Temple's bound by hand for the lowest S level of charges −3, −1, +6 with masses 3, 2, ∞

Particles 1, 2 and 3 have charges −3, −1, +6 and masses 3, 2, ∞, and move in continuous space. With ħ = 1,
H = p₁²/6 + p₂²/4 − 18/r₁ − 6/r₂ + 3/r₁₂,
where r₁ and r₂ are measured from particle 3.
The S sector has L = 0 and even parity. Its continuum starts at E∞ = −486, the 1s energy of the pair (1, 3). Enclose its lowest level E₁ with a single exponential, relative to the binding energy B = E∞ − E₁.

Bounds are rounded outwards (lower ones down, upper ones up). Gaps and the final percentages come from the printed numbers.

The next level. Removing the positive term 3/r₁₂ lowers the first levels to −522 (1s1s), −495 (1s2s), −490 (1s3s) and −488.25 (1s4s). On 1s1s, 1s2s and 1s3s, r₁₂ has the matrix D ≈ [0.12892, −0.045763, −0.019888; −0.045763, 0.50101, −0.15398; −0.019888, −0.15398, 1.1255], and by Cauchy–Schwarz 1/r₁₂ is at least the operator that is D⁻¹ on them and 0 elsewhere (Bazley's projection). Adding 3D⁻¹ to their energies gives [−497.742, 2.451, 0.764; 2.451, −488.502, 0.932; 0.764, 0.932, −487.193], with eigenvalues −498.376, −488.677 and −486.384. 1s4s and the higher states stay put, so, rounding down, E₂ ≥ −488.68. With no level in between, (H − E₁)(H + 488.68) ≥ 0, which is Temple's E₁ ≥ ⟨H⟩ − σ²/(−488.68 − ⟨H⟩) for a state with ⟨H⟩ < −488.68 and variance σ².

An uncorrelated function. Take φ = exp(−54r₁ − 2r₂), with θᵢ the angle at particle i:
Hφ/φ = −487 − 5/r₂ + 3/r₁₂.
Here ⟨1/r₂⟩ = 2 and ⟨1/r₁₂⟩ = 21897/10976, so ⟨H⟩ ≈ −487.0000 − 10.0000 + 5.9850 = −491.015. Also ⟨1/r₁₂²⟩ ≈ 7.8877, ⟨1/r₂²⟩ = 8 and ⟨1/(r₂r₁₂)⟩ = 1485/196. The covariances of 1/r₂ and 1/r₁₂ are
[4.0000, 3.5866; 3.5866, 3.9077].
Weighted by the coefficients in Hφ/φ, the diagonal gives 100.00 + 35.17 and the cross terms −107.60, so σ² ≈ 27.57. Subtracting 27.57/2.335 gives −502.83 ≤ E₁ ≤ −491.015.

A correlated function. Take φ = exp(−54r₁ − 2r₂ + 0.05r₁₂):
Hφ/φ ≈ −487.0010 − 5/r₂ + 71/(24r₁₂) + 0.9 cos θ₁ + 0.05 cos θ₂.
Here ⟨1/r₂⟩ ≈ 1.950, ⟨1/r₁₂⟩ ≈ 1.945, ⟨cos θ₁⟩ ≈ 0.03695 and ⟨cos θ₂⟩ ≈ 0.9976, so ⟨H⟩ ≈ −487.0010 − 9.7500 + 5.7540 + 0.0333 + 0.0499 = −490.9138, which rounds up to −490.913. The covariances of 1/r₂, 1/r₁₂, cos θ₁ and cos θ₂ are
[3.80, 3.42, 0.0633, −0.0173; 3.42, 3.72, −6.28e-4, −0.0170; 0.0633, −6.28e-4, 0.333, −3.14e-4; −0.0173, −0.0170, −3.14e-4, 2.85e-4].
Weighted by the coefficients in Hφ/φ, the diagonal gives 95.0 + 32.6 + 0.3 + 0.0000007 and the cross terms −101.7, so σ² ≈ 26.2. Subtracting 26.2/2.233 gives −502.65 ≤ E₁ ≤ −490.913.

For scale, a separate calculation with 111 Hylleraas terms gives −495.4598 ≤ E₁ ≤ −495.4547, whose upper end gives B ≈ 9.45. These are several choices of exp(−αr₁ − βr₂ + γr₁₂), some tuned on a coarse grid:
choice | α, β, γ | E₁ ≤ | σ² | E₁ ≥ | gap/B
hydrogenic | 54, 12, 0 | −488.16 | 969 | none, as ⟨H⟩ > −488.68 | –
tuned for ⟨H⟩ at γ = 0 | 54, 6.5, 0 | −495.363 | 156.87 | −518.84 | 2.5
tuned for Temple at γ = 0 | 54, 2, 0 | −491.015 | 27.57 | −502.83 | 1.3
tuned for ⟨H⟩ | 54, 6.5, 0.25 | −495.386 | 125.4 | −514.09 | 2.0
tuned for Temple | 54, 2, 0.05 | −490.913 | 26.2 | −502.65 | 1.2
exact cusps | 54, 12, 3.6 | −492.62 | 1320 | −828 | 35

One more term, ψ = (1 + t f) exp(−54r₁ − 2r₂ + 0.05r₁₂), with t chosen for the lower bound:
f | t | E₁ ≤ | σ² | E₁ ≥ | gap/B
r₂ | 0.37 | −490.3138 | 19.76 | −502.41 | 1.3
The table leaves out f = r₁₂, r₁₂², r₁r₂ cos θ₃, (r₁ − r₂)², r₁r₂, r₁, r₂² and (r₁₂ − r₂), each of which removes under 3% of the lower bound's error. For f = r₂, in Lehmann's form, E₁ ≥ −488.68 + ‖(H + 488.68)ψ‖²/⟨ψ|H + 488.68|ψ⟩ ≈ −488.68 − (31.196 + 16.226t + 3.0906t²)/(2.2339 + 1.3899t − 0.056895t²), which at t = 0.37 is at least −502.41.

Measured from −495.4547, that function's upper bound is 54% of B higher and its lower bound 74% lower, against 280% without repulsion. Bazley's small matrix itself gives E₁ ≥ −498.38, which is 31% lower, and so beats every Temple bound from these one- and two-term functions.